A lower bound from an effective Hamiltonian: 6 electrons in 5 orbitals of diazirine with its C–N3 bond stretched to 2.00 Å

Diazirine (CH₂N₂, SMILES C1N=N1, with its heavy atoms numbered from the left), with its C–N3 bond stretched from 1.44 to 2.00 Å. Bond lengths in Å: C–N2 1.52; N2–N3 1.19. We keep 6 electrons in 5 delocalized RHF/6-31G* orbitals, named by their main parts, and freeze the other 16. Filled in the mean field: 1 = [sp(C) + sp(N2)] + σ(C–N2–N3), 2 = sp(N3), 3 = [sp(C) + sp(N2)] − σ(C–N2–N3). Empty: 4 = σ*(C–N3), 5 = σ*(C–N2).
H = Σ h_pq E_pq + ½ Σ (pq|rs) (E_pq E_rs − δ_qr E_ps), where E_pq = a†_p↑ a_q↑ + a†_p↓ a_q↓. It is defined by these rounded integrals, in millihartree, with h_pq = h_qp and (pq|rs) = (qp|rs) = (rs|pq). Any others are small, and are set to zero.
h11 = −2911, h22 = −2942, h33 = −2352, h44 = −2286, h55 = −1962, h12 = −8, h13 = 131, h14 = −24, h15 = 8, h23 = 17, h24 = 91, h25 = 5, h34 = −290, h35 = 21, h45 = 32
(11|11) = 636, (11|22) = 335, (11|33) = 421, (11|44) = 438, (11|55) = 601, (22|22) = 763, (22|33) = 401, (22|44) = 445, (22|55) = 294, (33|33) = 437, (33|44) = 444, (33|55) = 409, (44|44) = 485, (44|55) = 436, (55|55) = 622
(12|12) = 11, (13|13) = 72, (14|14) = 49, (15|15) = 141, (23|23) = 47, (24|24) = 53, (25|25) = 6, (34|34) = 152, (35|35) = 28, (45|45) = 45
(11|12) = 14, (11|13) = 39, (11|14) = 73, (11|15) = −39, (11|23) = −11, (11|24) = −2, (11|25) = 3, (11|34) = −6, (11|35) = 34, (11|45) = −2, (22|12) = −18, (22|13) = −101, (22|14) = −61, (22|15) = −6, (22|23) = 17, (22|24) = −44, (22|25) = −14, (22|34) = 184, (22|35) = −44, (22|45) = −45, (33|12) = 1, (33|13) = 9, (33|14) = −14, (33|15) = 43, (33|23) = −6, (33|24) = −7, (33|25) = 2, (33|35) = 14, (33|45) = 3, (44|12) = 4, (44|13) = −14, (44|14) = −3, (44|15) = 40, (44|23) = −11, (44|24) = −17, (44|25) = 3, (44|34) = 17, (44|35) = −4, (44|45) = 16, (55|12) = 17, (55|13) = 51, (55|14) = 78, (55|15) = −34, (55|23) = −15, (55|24) = 2, (55|25) = 4, (55|34) = −44, (55|35) = 35, (55|45) = 12
(12|13) = 8, (12|14) = 10, (12|15) = 1, (12|23) = −22, (12|24) = −19, (12|25) = 6, (12|34) = −13, (12|35) = 3, (12|45) = 5, (13|14) = 22, (13|15) = 29, (13|23) = −9, (13|24) = 4, (13|25) = 5, (13|34) = −82, (13|35) = 37, (13|45) = 15, (14|15) = −9, (14|23) = −11, (14|24) = 1, (14|25) = 5, (14|34) = −35, (14|35) = 8, (14|45) = 21, (15|23) = −7, (15|24) = −2, (15|25) = 9, (15|34) = −45, (15|35) = 19, (15|45) = 55, (23|24) = 44, (23|25) = −14, (23|34) = 19, (23|35) = −2, (23|45) = −11, (24|25) = −12, (24|34) = −10, (24|35) = 3, (25|34) = −12, (25|35) = 2, (25|45) = 8, (34|35) = −34, (34|45) = −45, (35|45) = 2

The aim is a lower bound on the lowest singlet level from a small matrix. The search is for the few configurations that have to be treated exactly. The exact low levels and their states were computed first, by diagonalization. No proof relies on them, but they were used to pose the problem, and help to choose where to start, which bounds to try or keep and when to stop. A ket such as |22ud0⟩ is the normalized, spin-adapted configuration with those occupations n1, n2, …, where u and d are single electrons that raise and lower the running spin by ½ (Condon–Shortley phases, creators in orbital order). Numbers are shown rounded, so 0.00 need not be exactly zero, and bounds are rounded outwards. Any number whose inputs aren't all shown comes from unrounded values, and a list of the lowest or largest may stop within a tie.

Setting up
E₁ ≤ E₂ ≤ … are the levels of H on the 50 singlet configurations of 6 electrons.
Measure energies from ⟨22200|H|22200⟩ = 2h11 + 2h22 + 2h33 + (11|11) + (22|22) + (33|33) + 4(11|22) + 4(11|33) + 4(22|33) − 2(12|12) − 2(13|13) − 2(23|23) = −2·2911 − 2·2942 − 2·2352 + 636 + 763 + 437 + 4·335 + 4·421 + 4·401 − 2·11 − 2·72 − 2·47 = −10206. The mean field of |22200⟩, F_pq = h_pq + Σ_r n_r [(pq|rr) − ½(pr|rq)], has F11 = −846, F22 = −765, F33 = −390, F44 = 114 and F55 = 471, with the rest at most 2 in size.
The lowest diagonal energies:
  |22200⟩ at 0
  ⟨22ud0|H|22ud0⟩ = F44 − F33 − (33|44) + 2(34|34) = 114 + 390 − 444 + 2·152 = 364
  ⟨22020|H|22020⟩ = 2F44 − 2F33 + (33|33) + (44|44) − 4(33|44) + 2(34|34) = 2·114 + 2·390 + 437 + 485 − 4·444 + 2·152 = 458
  ⟨22u0d|H|22u0d⟩ = F55 − F33 − (33|55) + 2(35|35) = 471 + 390 − 409 + 2·28 = 508
  |2u2d0⟩ at 540

Round 1
Gershgorin's theorem, with positive weights w, comes from a square (w_g c_f ± w_f c_g)² in the amplitudes of each two coupled configurations. Outside a chosen model space, it puts H above the diagonal matrix G_f = H_ff − R_f/w_f, with R_f = Σ |H_fg| w_g over the others outside. If the model space has m configurations, then by min-max level m + 1 is at least the lowest row G_f.
Take |22200⟩ as the model space. To reach a target t, start at w = 1 and keep raising each weight to the first whole number above R_f/(H_ff − t).
Take the target t = −160, the best for the fold below of ten that were tried, each raised by bisection as far as limited weights allow. 13 rows fall short, the worst needing 1058/524 = 2.0 for |22ud0⟩, 991/618 = 1.6 for |22020⟩ and 1110/700 = 1.6 for |2u2d0⟩. The weights settle at 8 for |22ud0⟩ and |2u2d0⟩; 7 for |22020⟩, |22u0d⟩, |2ud20⟩ and |2u20d⟩; 6 for |2uudd⟩; 2 to 5 for 41 more; 1 elsewhere. For example:
  |22ud0⟩: 364 − (72·7 to |22u0d⟩ + 105·4 to |u220d⟩ + 3241 to 32 others)/8 = −157
Let i and j run over a model space, and on the span of the other configurations let H be at least a diagonal matrix with entries b_f > e. Completing the square in their amplitudes folds them into the effective Hamiltonian M_ij = H_ij − Σ_f H_if H_fj/(b_f − e) (Löwdin's partitioning). As H − e has no more negative eigenvalues than M − e, and M falls as e rises, level k is at least the lesser of e and M's k-th eigenvalue.
Fold into |22200⟩, with b_f = G_f and e = −276. This e is a round value near the best one, which was found numerically. The largest terms:
  |22020⟩: coupling 152; H_ff = 458, b_f − e = 167
  |220ud⟩: coupling −48; H_ff = 757, b_f − e = 124
  |u2udd⟩: coupling −92; H_ff = 1224, b_f − e = 349
  |02202⟩: coupling 141; H_ff = 1770, b_f − e = 358
Then:
  M11 = 0 − 152²/167 − 141²/358 − 92²/349 − … = −277.93
So E₁ ≥ −278.
A configuration with the coupling v to M's eigenvector costs the bound v²/(b_f − e), against a second-order estimate of v²/(H_ff − e). Moving it into the model space should save about the difference, but moving in a low configuration may instead raise every b_f.
Candidates:
  |22ud0⟩: H_ff = 364, v = 0, cost 0, estimate 0
  |22u0d⟩: H_ff = 508, v = 0, cost 0, estimate 0
  |22020⟩: H_ff = 458, v = 152, cost 138, estimate 31
  |u2udd⟩: H_ff = 1224, v = −92, cost 24, estimate 5.6
  |02202⟩: H_ff = 1770, v = 141, cost 56, estimate 9.7
Moving in each pair, with a new scan of the targets for each:
  |22ud0⟩ and |22u0d⟩, with t = −80: E₁ ≥ −233
  |22ud0⟩ and |22020⟩, with t = −80: E₁ ≥ −151
  |22ud0⟩ and |u2udd⟩, with t = −90: E₁ ≥ −221
  |22ud0⟩ and |02202⟩, with t = −100: E₁ ≥ −243
  |22u0d⟩ and |22020⟩, with t = −80: E₁ ≥ −147
  |22u0d⟩ and |u2udd⟩, with t = −90: E₁ ≥ −234
  |22u0d⟩ and |02202⟩, with t = −100: E₁ ≥ −249
  |22020⟩ and |u2udd⟩, with t = −100: E₁ ≥ −158
  |22020⟩ and |02202⟩, with t = −110: E₁ ≥ −148
  |u2udd⟩ and |02202⟩, with t = −130: E₁ ≥ −239

Round 2
Take |22200⟩, |22u0d⟩ and |22020⟩ as the model space.
Take the target t = −80. 11 rows fall short, the worst needing 962/444 = 2.2 for |22ud0⟩, 1066/620 = 1.7 for |2u2d0⟩ and 1273/823 = 1.5 for |2ud20⟩. The weights settle at 8 for |22ud0⟩ and |2u2d0⟩; 7 for |2ud20⟩ and |2u20d⟩; 6 for |2uudd⟩; 2 to 5 for 40 more; 1 elsewhere. For example:
  |22ud0⟩: 364 − (105·4 to |u220d⟩ + 93·4 to |u2d20⟩ + 2557 to 30 others)/8 = −55
Fold into |22200⟩, |22u0d⟩ and |22020⟩, with b_f = G_f and e = −147. The largest terms:
  |22ud0⟩: couplings 0, −72, 24; H_ff = 364, b_f − e = 92
  |u22d0⟩: couplings 0, 1, 116; H_ff = 620, b_f − e = 104
  |u2udd⟩: couplings −92, 55, −78; H_ff = 1224, b_f − e = 295
  |u2dud⟩: couplings 37, −162, 75; H_ff = 1088, b_f − e = 350
  |02022⟩: couplings 0, 0, 141; H_ff = 2188, b_f − e = 202
Then:
  M11 = 0 − 141²/694 − 92²/295 − 48²/180 − … = −116.3
  M22 = 508 − 162²/350 − 72²/92 − 114²/535 − … = 269.9
  M33 = 458 − 116²/104 − 141²/202 − 78²/295 − … = 112.9
  M13 = 152 − 92·78/295 − 48·35/180 − 37·75/350 + … = 87.0
  M23 = −63.6 + 162·75/350 + 72·24/92 + 55·78/295 + … = −6.3
M's lower triangle:
  |22200⟩: −116.26
  |22u0d⟩: 21.7, 269.93
  |22020⟩: 86.96, −6.3, 112.9
Its eigenvalues are −146.7, 142.2 and 271.2. So E₁ ≥ −147.
The eigenvector for E₁ is (0.95, −0.05, −0.32). Candidates:
  |22ud0⟩: H_ff = 364, v = −3.8, cost 0.15, estimate 0.028
  |2u2d0⟩: H_ff = 540, v = 7.63, cost 0.66, estimate 0.085
  |u22d0⟩: H_ff = 620, v = −37, cost 13, estimate 1.8
  |u2udd⟩: H_ff = 1224, v = −65, cost 14, estimate 3.1
  |02202⟩: H_ff = 1770, v = 136, cost 27, estimate 9.6
Moving in each pair, with a new scan of the targets for each:
  |22ud0⟩ and |2u2d0⟩, with t = 40: E₁ ≥ −129
  |22ud0⟩ and |u22d0⟩, with t = 0.2 H_ff − 180: E₁ ≥ −184
  |22ud0⟩ and |u2udd⟩, with t = −50: E₁ ≥ −141
  |22ud0⟩ and |02202⟩, with t = −60: E₁ ≥ −147
  |2u2d0⟩ and |u22d0⟩, with t = −10: E₁ ≥ −133
  |2u2d0⟩ and |u2udd⟩, with t = −30: E₁ ≥ −123
  |2u2d0⟩ and |02202⟩, with t = 0.2 H_ff − 140: E₁ ≥ −139
  |u22d0⟩ and |u2udd⟩, with t = 0.2 H_ff − 190: E₁ ≥ −168
  |u22d0⟩ and |02202⟩, with t = 0.2 H_ff − 190: E₁ ≥ −150
  |u2udd⟩ and |02202⟩, with t = −70: E₁ ≥ −136

Round 3
Take |22200⟩, |22u0d⟩, |22020⟩, |2u2d0⟩ and |u2udd⟩ as the model space.
Take the target t = −30. Nine rows fall short, the worst needing 939/394 = 2.4 for |22ud0⟩, 1060/773 = 1.4 for |2ud20⟩ and 1439/984 = 1.5 for |2u20d⟩. The weights settle at 7 for |22ud0⟩; 6 for |2u20d⟩; 5 for |2ud20⟩, |2uudd⟩ and |2u02d⟩; 2 to 4 for 38 more; 1 elsewhere. For example:
  |22ud0⟩: 364 − (105·3 to |u220d⟩ + 98·3 to |u202d⟩ + 2118 to 28 others)/7 = −26
Fold into |22200⟩, |22u0d⟩, |22020⟩, |2u2d0⟩ and |u2udd⟩, with b_f = G_f and e = −123. The largest terms:
  |22ud0⟩: couplings 0, −72, 24, −7, 16; H_ff = 364, b_f − e = 97
  |2ud20⟩: couplings 14, 0, −11, 211, 2.4; H_ff = 743, b_f − e = 191
  |2uudd⟩: couplings −26, −24, −21, −87, 5; H_ff = 1251.5, b_f − e = 130
  |u22d0⟩: couplings 0, 1, 116, −1, −44; H_ff = 620, b_f − e = 198
  |u2dud⟩: couplings 37, −162, 75, −2.8, −187; H_ff = 1088, b_f − e = 336
  |u2d02⟩: couplings −27, 114, 0, 0, 31; H_ff = 1442, b_f − e = 189
Then:
  M11 = 0 − 141²/875 − 53²/177 − 48²/169 − … = −85.3
  M22 = 508 − 162²/336 − 114²/189 − 72²/97 − … = 245.0
  M33 = 458 − 116²/198 − 141²/662 − 75²/336 − … = 281.0
  M44 = 540 − 211²/191 − 87²/130 − 77²/192 − … = 109.7
  M35 = −77.9 + 75·187/336 + 116·44/198 + 141·92/662 + … = 27.6
M's lower triangle:
  |22200⟩: −85.28
  |22u0d⟩: 20.2, 245.0
  |22020⟩: 110.0, −18.6, 281.0
  |2u2d0⟩: −37.6, −12.0, −21.2, 109.7
  |u2udd⟩: −27.2, −29.6, 27.6, −2.3, 1020.9
Its eigenvalues are −122.1, 107.2, 245.8, 316.8 and 1023.6. So E₁ ≥ −123.

A trial state for E₁
Let ψ be the normalized lowest state in a trial space of selected configurations, with the mean μ (an upper bound), the residual r = (H − μ)ψ and the variance σ² = |r|². Select |22200⟩, |22u0d⟩, |22020⟩, |2u2d0⟩ and |u2udd⟩. Then μ = −50.1 and σ² = 29200. Here ψ = 0.96|22200⟩ − 0.28|22020⟩ + 0.05|u2udd⟩ − 0.04|22u0d⟩ − 0.01|2u2d0⟩.

Result
So E₁ lies in [−123, −50.1], a window of 72.9. Diagonalization gives E₁ = −71.7 and E₂ = 266 (computed).

A second case: two C–H σ bonds and one lone pair of diazirine with its C–H4 and C–H5 bonds stretched to 1.30 Å

Diazirine (CH₂N₂, SMILES C1N=N1, with its heavy atoms numbered from the left), with its C–H4 and C–H5 bonds stretched from 1.08 to 1.30 Å. We keep 6 electrons in 5 delocalized RHF/def2-SVP orbitals, named by their main parts, and freeze the other 16. Filled in the mean field: 1 = σ(C–H4) + σ(C–H5), 2 = sp(N2), 3 = σ(C–H4) − σ(C–H5). Empty: 4 = σ*(C–H4) + σ*(C–H5), 5 = σ*(C–H4) − σ*(C–H5).
Now H has these integrals:
h11 = −2593, h22 = −2401, h33 = −2348, h44 = −1834, h55 = −1815, h12 = 10, h14 = −272, h24 = −2, h35 = −244
(11|11) = 547, (11|22) = 232, (11|33) = 489, (11|44) = 504, (11|55) = 482, (22|22) = 772, (22|33) = 236, (22|44) = 219, (22|55) = 262, (33|33) = 482, (33|44) = 463, (33|55) = 479, (44|44) = 501, (44|55) = 469, (55|55) = 517
(13|13) = 139, (14|14) = 110, (15|15) = 48, (25|25) = 3, (34|34) = 77, (35|35) = 112, (45|45) = 110
(11|12) = −3, (11|14) = 89, (11|35) = 52, (22|12) = −3, (22|14) = 26, (22|35) = 44, (33|12) = −3, (33|14) = 35, (33|35) = 41, (44|12) = −3, (44|14) = 55, (44|35) = 17, (55|12) = −3, (55|14) = 56, (55|35) = 75
(13|15) = −12, (13|23) = −2, (13|25) = −3, (13|34) = −62, (13|45) = 112, (14|35) = 86, (15|25) = −2, (15|34) = 51, (15|45) = −26, (23|45) = −2, (34|45) = −68

The aim is a lower bound on the lowest singlet level of one symmetry from a small matrix. The search is for the few configurations that have to be treated exactly. Again the exact levels and states were used to pose the problem, and help to choose the symmetry, where to start, which bounds to try or keep and when to stop.

Setting up
Every term of H conserves the parity of n3 + n5. E₁ ≤ E₂ ≤ … are the levels of H on the 28 singlet configurations of 6 electrons with n3 + n5 even.
Measure energies from ⟨22200|H|22200⟩ = 2h11 + 2h22 + 2h33 + (11|11) + (22|22) + (33|33) + 4(11|22) + 4(11|33) + 4(22|33) − 2(13|13) = −2·2593 − 2·2401 − 2·2348 + 547 + 772 + 482 + 4·232 + 4·489 + 4·236 − 2·139 = −9333. The mean field of |22200⟩ has F11 = −743, F22 = −693, F33 = −555, F44 = 351 and F55 = 468, with the rest at most 2 in size.
The lowest diagonal energies:
  |22200⟩ at 0
  ⟨22u0d|H|22u0d⟩ = F55 − F33 − (33|55) + 2(35|35) = 468 + 555 − 479 + 2·112 = 768
  ⟨u22d0|H|u22d0⟩ = F44 − F11 − (11|44) + 2(14|14) = 351 + 743 − 504 + 2·110 = 810
  ⟨2u2d0|H|2u2d0⟩ = F44 − F22 − (22|44) = 351 + 693 − 219 = 825

Round 1
Take |22200⟩ as the model space.
Take the target t = 0.6 H_ff − 160, the best for the fold below of ten that were tried, each raised by bisection as far as limited weights allow. Seven rows fall short, the worst needing 570/484 = 1.2 for |u22d0⟩, 817/599 = 1.4 for |22020⟩ and 1105/788 = 1.4 for |u2dud⟩. The weights settle at 38 for |22020⟩; 36 for |u2dud⟩; 29 for |u22d0⟩ and |22002⟩; 28 for |02220⟩; 27 for |22u0d⟩ and |u2udd⟩; 2 to 26 for 14 more; 1 elsewhere. For example:
  |22020⟩: 1097 − (173·36 to |u2dud⟩ + 139·28 to |02220⟩ + 12266 to 13 others)/38 = 508
Solving numerically puts the best energy e for the fold below near −72. For comparison, first take e = 0.
Fold into |22200⟩, with b_f = 0.6 H_ff − 160 and e = 0. The largest terms:
  |22020⟩: coupling 77; H_ff = 1097, b_f − e = 498
  |22002⟩: coupling 112; H_ff = 1353, b_f − e = 652
  |u2dud⟩: coupling −137; H_ff = 1569.5, b_f − e = 782
  |02220⟩: coupling 110; H_ff = 1440, b_f − e = 704
Then:
  M11 = 0 − 137²/782 − 112²/652 − 110²/704 − … = −80.5
So E₁ ≥ −80.5. As e falls from 0, M rises at the rate Σ H_1f²/(b_f − e)² = 0.12 at first, so the two meet below −80/1.12 = −71, rounded up.
Fold into |22200⟩, with b_f = 0.6 H_ff − 160 and e = −72. The largest terms:
  |22020⟩: coupling 77; H_ff = 1097, b_f − e = 570
  |22002⟩: coupling 112; H_ff = 1353, b_f − e = 724
  |u2dud⟩: coupling −137; H_ff = 1569.5, b_f − e = 854
  |02220⟩: coupling 110; H_ff = 1440, b_f − e = 776
Then:
  M11 = 0 − 137²/854 − 112²/724 − 110²/776 − … = −72.72
So E₁ ≥ −72.8.
Candidates:
  |22u0d⟩: H_ff = 768, v = 1.4, cost 0.005, estimate 0.002
  |22002⟩: H_ff = 1353, v = 112, cost 17, estimate 8.8
  |u22d0⟩: H_ff = 810, v = 1.4, cost 0.005, estimate 0.002
  |u2dud⟩: H_ff = 1569.5, v = −137, cost 22, estimate 11
  |02220⟩: H_ff = 1440, v = 110, cost 16, estimate 8.0
Moving in each pair, with a new scan of the targets for each:
  |22u0d⟩ and |22002⟩, with t = 0.8 H_ff − 320: E₁ ≥ −56.4
  |22u0d⟩ and |u22d0⟩, with t = 0.5 H_ff + 70: E₁ ≥ −65.5
  |22u0d⟩ and |u2dud⟩, with t = 0.6 H_ff + 50: E₁ ≥ −63.5
  |22u0d⟩ and |02220⟩, with t = 0.6 H_ff − 20: E₁ ≥ −56.0
  |22002⟩ and |u22d0⟩, with t = 0.6 H_ff − 10: E₁ ≥ −55.2
  |22002⟩ and |u2dud⟩, with t = 0.8 H_ff − 210: E₁ ≥ −53.4
  |22002⟩ and |02220⟩, with t = 0.9 H_ff − 410: E₁ ≥ −48.9
  |u22d0⟩ and |u2dud⟩, with t = 0.6 H_ff + 50: E₁ ≥ −63.4
  |u22d0⟩ and |02220⟩, with t = 0.7 H_ff − 170: E₁ ≥ −56.4
  |u2dud⟩ and |02220⟩, with t = 0.8 H_ff − 210: E₁ ≥ −54.2

Round 2
Take |22200⟩, |22002⟩ and |02220⟩ as the model space.
Take the target t = 0.9 H_ff − 410. Seven rows fall short, the worst needing 568/520 = 1.1 for |22020⟩, 642/565.5 = 1.1 for |2udud⟩ and 829/567 = 1.5 for |u2dud⟩. The weights settle at 24 for |u2dud⟩; 20 for |22020⟩; 19 for |u22d0⟩; 18 for |02202⟩; 17 for |22u0d⟩; 16 for |u20d2⟩; 15 for |02u2d⟩; 6 to 13 for 12 more; 1 elsewhere. For example:
  |u2dud⟩: 1569.5 − (173·20 to |22020⟩ + 173·18 to |02202⟩ + 6944 to 13 others)/24 = 1006
Fold into |22200⟩, |22002⟩ and |02220⟩, with b_f = 0.9 H_ff − 410 and e = −48.9. The largest terms:
  |22020⟩: couplings 77, 110, 139; H_ff = 1097, b_f − e = 626
  |u2udd⟩: couplings −61, −149, −149; H_ff = 1418.5, b_f − e = 916
  |u2dud⟩: couplings −137, 138, 138; H_ff = 1569.5, b_f − e = 1051
  |02202⟩: couplings 48, 139, 110; H_ff = 1654, b_f − e = 1127.5
  |02022⟩: couplings 0, 110, 112; H_ff = 2597, b_f − e = 1976
Then:
  M11 = 0 − 137²/1051 − 77²/626 − 61²/916 − … = −33.4
  M22 = 1353 − 149²/916 − 110²/626 − 138²/1051 − … = 1260.6
  M33 = 1440 − 139²/626 − 149²/916 − 138²/1051 − … = 1343.5
  M23 = 0 − 110·139/626 − 149·149/916 − 138·138/1051 + … = −86.6
  M13 = 110 + 137·138/1051 − 77·139/626 − 61·149/916 + … = 96.5
M's lower triangle:
  |22200⟩: −33.4
  |22002⟩: 100.5, 1260.6
  |02220⟩: 96.5, −86.6, 1343.5
Its eigenvalues are −48.8, 1220.8 and 1398.6. So E₁ ≥ −48.9.
The eigenvector for E₁ is (0.99, −0.08, −0.07). Candidates:
  |22u0d⟩: H_ff = 768, v = −2.6, cost 0.021, estimate 0.008
  |22020⟩: H_ff = 1097, v = 57.3, cost 5.2, estimate 2.9
  |u22d0⟩: H_ff = 810, v = 4.86, cost 0.064, estimate 0.0275
  |u2udd⟩: H_ff = 1418.5, v = −37.2, cost 1.5, estimate 0.94
  |u2dud⟩: H_ff = 1569.5, v = −158, cost 24, estimate 15
Moving in each pair, with a new scan of the targets for each, but keeping equal weights where they do nearly as well:
  |22u0d⟩ and |22020⟩, with t = 720: E₁ ≥ −48.15
  |22u0d⟩ and |u22d0⟩, with t = 730: E₁ ≥ −45.07
  |22u0d⟩ and |u2udd⟩, with t = 610: E₁ ≥ −45.85
  |22u0d⟩ and |u2dud⟩, with t = 640: E₁ ≥ −42.45
  |22020⟩ and |u22d0⟩, with t = 0.7 H_ff − 30: E₁ ≥ −48.61
  |22020⟩ and |u2udd⟩, with t = 0.7 H_ff − 40: E₁ ≥ −47.74
  |22020⟩ and |u2dud⟩, with equal weights: E₁ ≥ −41.19
  |u22d0⟩ and |u2udd⟩, with t = 0.7 H_ff − 30: E₁ ≥ −45.73
  |u22d0⟩ and |u2dud⟩, with t = 610: E₁ ≥ −42.35
  |u2udd⟩ and |u2dud⟩, with equal weights: E₁ ≥ −43.32

Round 3
Take |22200⟩, |22002⟩, |02220⟩, |22020⟩ and |u2dud⟩ as the model space. Equal weights give:
  |22u0d⟩: 768 − (121 to |u20d2⟩ + 110 to |02u2d⟩ + 60 to |u22d0⟩ + 43 to 6 others) = 434
  |u22d0⟩: 810 − (121 to |02u2d⟩ + 112 to |u20d2⟩ + 60 to |22u0d⟩ + 80 to 8 others) = 437
  |2u2d0⟩: 825 − (112 to |2u0d2⟩ + 86 to |udu2d⟩ + 66 to |2udud⟩ + 228 to 9 others) = 333
The other 20 rows are at least 917. So E₆ ≥ 333.
Fold into |22200⟩, |22002⟩, |02220⟩, |22020⟩ and |u2dud⟩, with b_f = G_f and e = −41.19. The largest terms:
  |22u0d⟩: couplings 1.4, 49, 0, −96, −41; H_ff = 768, b_f − e = 475
  |u22d0⟩: couplings 1.4, 0, −47, 88, 64; H_ff = 810, b_f − e = 479
  |u2udd⟩: couplings −61, −149, −149, 88, 84; H_ff = 1418.5, b_f − e = 1245
  |u20d2⟩: couplings 0, 9.9, 0, 37, −79; H_ff = 2065, b_f − e = 1676
  |02202⟩: couplings 48, 139, 110, 0, 173; H_ff = 1654, b_f − e = 1288
  |02022⟩: couplings 0, 110, 112, 48, −137; H_ff = 2597, b_f − e = 2428
Then:
  M11 = 0 − 60.6²/1245 − 48²/1288 − 2.8²/374 − … = −4.78
  M22 = 1353 − 149²/1245 − 139²/1288 − 49²/475 − … = 1309.96
  M33 = 1440 − 149²/1245 − 110²/1288 − 112²/2428 − … = 1402.84
  M44 = 1097 − 96²/475 − 88²/479 − 88²/1245 − … = 1053.24
  M23 = 0 − 148.96·148.96/1245.5 − 139·110/1288 − 110·112/2428 = −34.76
M's lower triangle:
  |22200⟩: −4.78
  |22002⟩: 99.42, 1309.96
  |02220⟩: 98.79, −34.76, 1402.84
  |22020⟩: 81.33, 128.17, 155.71, 1053.24
  |u2dud⟩: −139.43, 140.323, 146.45, 152.12, 1515.02
Its eigenvalues are −41.18, 943.15, 1246.94, 1396.37 and 1731.00. So E₁ ≥ −41.19.

A trial state for E₁
Select |22200⟩, |22002⟩, |02220⟩, |22020⟩ and |u2dud⟩. Then μ = −37.89 and σ² = 4640. Here ψ = 0.99|22200⟩ + 0.10|u2dud⟩ − 0.08|22002⟩ − 0.08|02220⟩ − 0.07|22020⟩.
The largest |r| are 45 on |02202⟩, 35 on |02022⟩ and 33 on |u2udd⟩. Add all above 30, which takes the trial space from five to eight configurations. Then μ = −40.59 and σ² = 207.

Result
So E₁ lies in [−41.19, −40.5], a window of 0.69. Diagonalization gives E₁ = −40.726 and E₂ = 655 (computed).